Exact dimer ground states of a spin-(½, ½, 1, 1) chain with two dimers per cell

Each cell n ∈ ℤ has spins aₙ, bₙ, cₙ and dₙ of lengths ½, ½, 1 and 1 (ħ = 1), in that order. With Tₙ = aₙ + bₙ and Uₙ = cₙ + dₙ,

H = D + λV, D = Σₙ [0.5 Tₙ² + 0.5 Uₙ²], V = Σₙ [dₙ·Tₙ₊₁ + cₙ·Tₙ + aₙ₊₁·Uₙ].

Singlets on these dimers have energy 0. Bracket the range −λ₋ ≤ λ ≤ λ₊ in which no state is lower.

Bounds are rounded outwards (lower ones down, upper ones up), but values after ≈ are rounded to the nearest. Percentages come from the printed bounds.

If C is a spin, or a sum of spins, outside a dimer of total spin T, and has length at most ℓ, then −r T²/2 ≤ C·T ≤ ℓ T²/2, with r = 1 for ℓ = ½ and ℓ + 1 otherwise, the triplet being the worst case. H ≥ 0 as long as each dimer's term in D pays for its terms in λV.

For λ > 0, the terms of V, grouped by dimer, obey (dₙ₋₁ + cₙ)·Tₙ ≥ −3 Tₙ²/2 and aₙ₊₁·Uₙ ≥ −Uₙ²/2, so λ₊ ≥ 1/3. H is also the sum of the translates of

0.5 T₂² + 0.375 U₁² + 0.125 U₂² + λ[d₁·T₂ + c₂·T₂ + a₂·U₁],

which on c₁…d₂ first turns negative at |λ| = 0.5171 for total spin 0, 0.4699 for 1, 0.6308 for 2 and 0.8824 for 3 (and no sooner for any other), so λ₊ ≥ 0.469.

Any state with ⟨λV⟩ < 0 wins once |λ| > ⟨D⟩/|⟨V⟩|. Trial states that gained little or nothing are left out. As a product state that repeats every two cells, couple a₁ with b₁ to a singlet, so that ⟨a₁·b₁⟩ = −3/4; couple c₁ + a₂ (spin 3/2) with d₁ to total spin ½, pointing up, so that ⟨c₁·d₁⟩ = −5/3, ⟨d₁·a₂⟩ = −5/6, ⟨cᶻ₁⟩ = 5/9, ⟨aᶻ₂⟩ = 5/18 and ⟨dᶻ₁⟩ = −1/3; couple b₂ + d₂ (spin 3/2) with c₂ to total spin ½, pointing up, so that ⟨b₂·c₂⟩ = −5/6, ⟨c₂·d₂⟩ = −5/3, ⟨bᶻ₂⟩ = 5/18, ⟨dᶻ₂⟩ = 5/9 and ⟨cᶻ₂⟩ = −1/3. Per cell this has ⟨D⟩ = 121/162 and ⟨V⟩ = −59/54, so λ₊ ≤ 121/177 ≈ 0.6836. The best state of a finite run, with singlets elsewhere, gives λ₊ ≤ 0.6034 on c₁…d₂ (total spin 1) and 0.5781 on c₁…b₃ (1). Matrix-product states of bond dimension χ give λ₊ ≤ 1.6109/3.1718 ≤ 0.5079 (χ = 4), 1.4860/3.0324 ≤ 0.4901 (χ = 8) and 1.4625/2.9874 ≤ 0.4896 (χ = 16). The shares printed above for c₁…d₂ are rounded, so its optimized bound below is higher. Sharing each term among its copies in a cluster, equally or optimally, gives these lower bounds on λ₊:

best cluster tried of each length | equal shares | optimized | short of 0.4896 by | time
c₁…c₂ | 0.401 | 0.401 | 18% | 0.02 s
c₁…d₂ | 0.4569 | 0.471 | 3.8% | 0.04 s
c₁…a₃ | 0.474 | 0.4749 | 3.0% | 0.06 s
c₁…b₃ | 0.410 | 0.475 | 3.0% | 0.2 s
c₁…c₃ | 0.401 | 0.4820 | 1.6% | 1 s
a₁…b₃ | 0.4569 | 0.4837 | 1.2% | 3 s

So 0.4837 ≤ λ₊ ≤ 0.4896. The lower bound comes from the row a₁…b₃, and the upper from the state with χ = 16, by separate certificates that are not printed.

For λ < 0, the terms of −V, grouped by dimer, obey −(dₙ₋₁ + cₙ)·Tₙ ≥ −2 Tₙ²/2 and −aₙ₊₁·Uₙ ≥ −(1/2) Uₙ²/2, so λ₋ ≥ 1/2. H is also the sum of the translates of

0.3 T₁² + 0.2 T₂² + 0.5 U₁² + λ[d₁·T₂ + c₁·T₁ + a₂·U₁],

which on a₁…b₂ first turns negative at |λ| = 0.7324 for total spin 0, 0.7346 for 1, 0.8346 for 2 and 1.0201 for 3 (and no sooner for any other), so λ₋ ≥ 0.732.

As a product state that repeats every two cells, point a₁, b₁, c₁, d₂ up and d₁, a₂, b₂, c₂ down. Per cell this has ⟨D⟩ = 2 and ⟨V⟩ = 2, so λ₋ ≤ 1. Finite runs give λ₋ ≤ 0.8625 on c₁…d₂ (total spin 1) and 0.8352 on c₁…b₃ (1). Matrix-product states give λ₋ ≤ 1.4244/1.8346 ≤ 0.7765 (χ = 4), 1.2825/1.6897 ≤ 0.7591 (χ = 8) and 1.1977/1.5896 ≤ 0.7535 (χ = 16). Clusters give these lower bounds on λ₋:

best cluster tried of each length | equal shares | optimized | short of 0.7535 by | time
c₁…c₂ | 0.674 | 0.674 | 11% | 0.02 s
a₁…b₂ | 0.711 | 0.732 | 2.9% | 0.02 s
d₁…b₃ | 0.517 | 0.7359 | 2.3% | 0.05 s
c₁…b₃ | 0.557 | 0.739 | 1.9% | 0.1 s
c₁…c₃ | 0.674 | 0.739 | 1.9% | 1 s
a₁…b₃ | 0.639 | 0.7435 | 1.3% | 2 s

So 0.7435 ≤ λ₋ ≤ 0.7535. The lower bound comes from the row a₁…b₃, and the upper from the state with χ = 16, by separate certificates that are not printed.